First hole band in a continuum model of WSe₂/WS₂ at 2°

Take a moiré period of 6.3 nm and a mass of 0.43 mₑ, rounded so that a wave p = (h, j), in reciprocal vectors 60° apart, costs 118|p|² = 118(h² + hj + j²) meV. Summing over g = (1, 0), (−1, 1), (0, −1), and with illustrative couplings, one valley's holes see −42 Σ cos(g·r + 140°). K is (1/3, 1/3). With bands E₁(k) ≤ E₂(k) ≤ …, bound the first one's width W and the gap Δ = min E₂ − max E₁.

Bounds not marked as approximate are rounded outwards (lower ones down, upper ones up), scaled squared distances up and margins down. Percentages and bounds on W and Δ come from the printed numbers.

The potential is at least −118.5, so H ≥ 118|p|² − 118.5. Using that on the waves beyond a cutoff, in the Schur complement, gives a lower matrix to set against Ritz's. At Γ and ±K, combine each wave with its turns by 120°, which takes (1, 0) to (−1, 1), and by 240°, weighted by 1, ωᵐ and ω²ᵐ, with ω = exp(2πi/3). H conserves this rotation index m, and the waves with |p|² ≤ 1/3 give these small matrices:

k | m | diagonal entry | lowest level ≤ | with more waves
Γ | 0 | 0 | 0 | [−24.6, −24.5]
Γ | 1 | – | – | [91.1, 91.2]
Γ | 2 | – | – | [91.1, 91.2]
K | 0 | 118/3 − 42 cos 140° ≈ 71.51 | 71.6 | [56.4, 56.5]
K | 1 | 118/3 − 42 cos 260° ≈ 46.63 | 46.7 | [41.4, 41.5]
K | 2 | 118/3 − 42 cos 20° ≈ −0.13 | −0.1 | [−14.1, −14.0]

Time reversal gives −K the levels of K, with m = 1 and 2 exchanged. In the whole zone |k| ≤ 1/√3, and one lower matrix serves for all levels below 91 if the omitted waves lie higher:

waves | omitted waves at least | upper − lower for E₁ and E₂ at the corners
13 | 118(√4 − 1/√3)² − 118.5 ≈ 120 | up to about 22
19 | 118(√7 − 1/√3)² − 118.5 ≈ 386 | up to about 0.15
37 | 118(√12 − 1/√3)² − 118.5 ≈ 865 | up to about 0.00029

The symmetry k → −k, the rotations and a mirror with complex conjugation leave 1/12 of the zone, a triangle with corners Γ = (0, 0), M = (1/2, 0) and K = (1/3, 1/3). Cut it into cells, and let μ ≤ E₁ be the lower matrix's least eigenvalue. For any point c, μ − 118|k − c|² is concave in k, so its least value at the corners bounds the whole cell. With rounded entries, four triangles give E₁ ≥ −25.1:

corners | μ there | c | 118 × squared distance to c | least difference
Γ, (1/4, 0), (1/12, 1/12) | −24.6, −20.7, −23.2 | (0.06, 0) | 0.5, 4.3, 1.2 | −25.1
(1/12, 1/12), (1/4, 0), (1/6, 1/6) | −23.2, −20.7, −19.5 | (1/12, 1/12) | 0, 2.5, 2.5 | −23.2
(1/6, 1/6), M, K | −19.5, −15.5, −14.1 | (0.27, 0.14) | 1.1, 4.8, 6.4 | −20.6
(1/4, 0), M, (1/6, 1/6) | −20.7, −15.5, −19.5 | (0.27, 0.04) | 0.4, 5.4, 1.7 | −21.2

From above, freeze each cell's lowest state at its centre. Its energy is convex in k, so the corners prove E₁ ≤ −9.6, as the worst cell keeps the better bound that the same test gave on a larger cell, from which it was cut:

corners | frozen state's energy there | bound kept from a larger cell
Γ, (1/4, 0), (1/6, 1/6) | −22.8, −20.0, −18.2 | –
(1/6, 1/6), (1/3, 1/12), K | −17.0, −16.0, −8.6 | −9.6 on (1/6, 1/6), M, K
(1/4, 0), M, (1/6, 1/6) | −19.5, −10.1, −18.0 | –
(1/3, 1/12), M, K | −15.1, −13.7, −10.0 | –

E₂ is bounded from below like E₁, after adding to the lower matrix a large multiple of the projector on the centre's lowest state, which has rank one. Conversely, E₁ ≤ −24.59874 at Γ, E₁ ≥ −14.04634 at K and E₂ ≤ 38.46784 at M, so Δ ≤ 52.51418 and W ≥ 10.55240. The slack is the distance to that, as a share of it. Now bisect the worst cell repeatedly, each half keeping its parent's bound if that is better. Here the corner values and distances aren't rounded.

triangles, at most | min E₁ ≥ | max E₁ ≤ | min E₂ ≥ | W ≤ | slack | time
4 | −25.0 | −9.6 | 35.4 | 15.4 | 46% | 87 ms
16 | −24.60 | −13.84 | 38.41 | 10.76 | 2.0% | 0.4 s
64 | −24.59883 | −14.04611 | 38.46763 | 10.55272 | 0.0030% | 1.1 s

So 10.55240 ≤ W ≤ 10.55272 and 52.51374 ≤ Δ ≤ 52.51418 meV. The band is isolated, with Δ/W ≥ 4.9, and has m = 0, 2 and 1 at Γ, K and −K.

As the amplitude varies from its 42 meV, these are the lowest state's m and the least margin by which it lies below the next:

amplitude | Γ | K | −K
2 | 0, by 116 | 2, by 2.2 | 1, by 2.2
6 | 0, by 112 | 2, by 6.9 | 1, by 6.9
20 | 0, by 106 | 2, by 24 | 1, by 24
60 | 0, by 124 | 2, by 81 | 1, by 81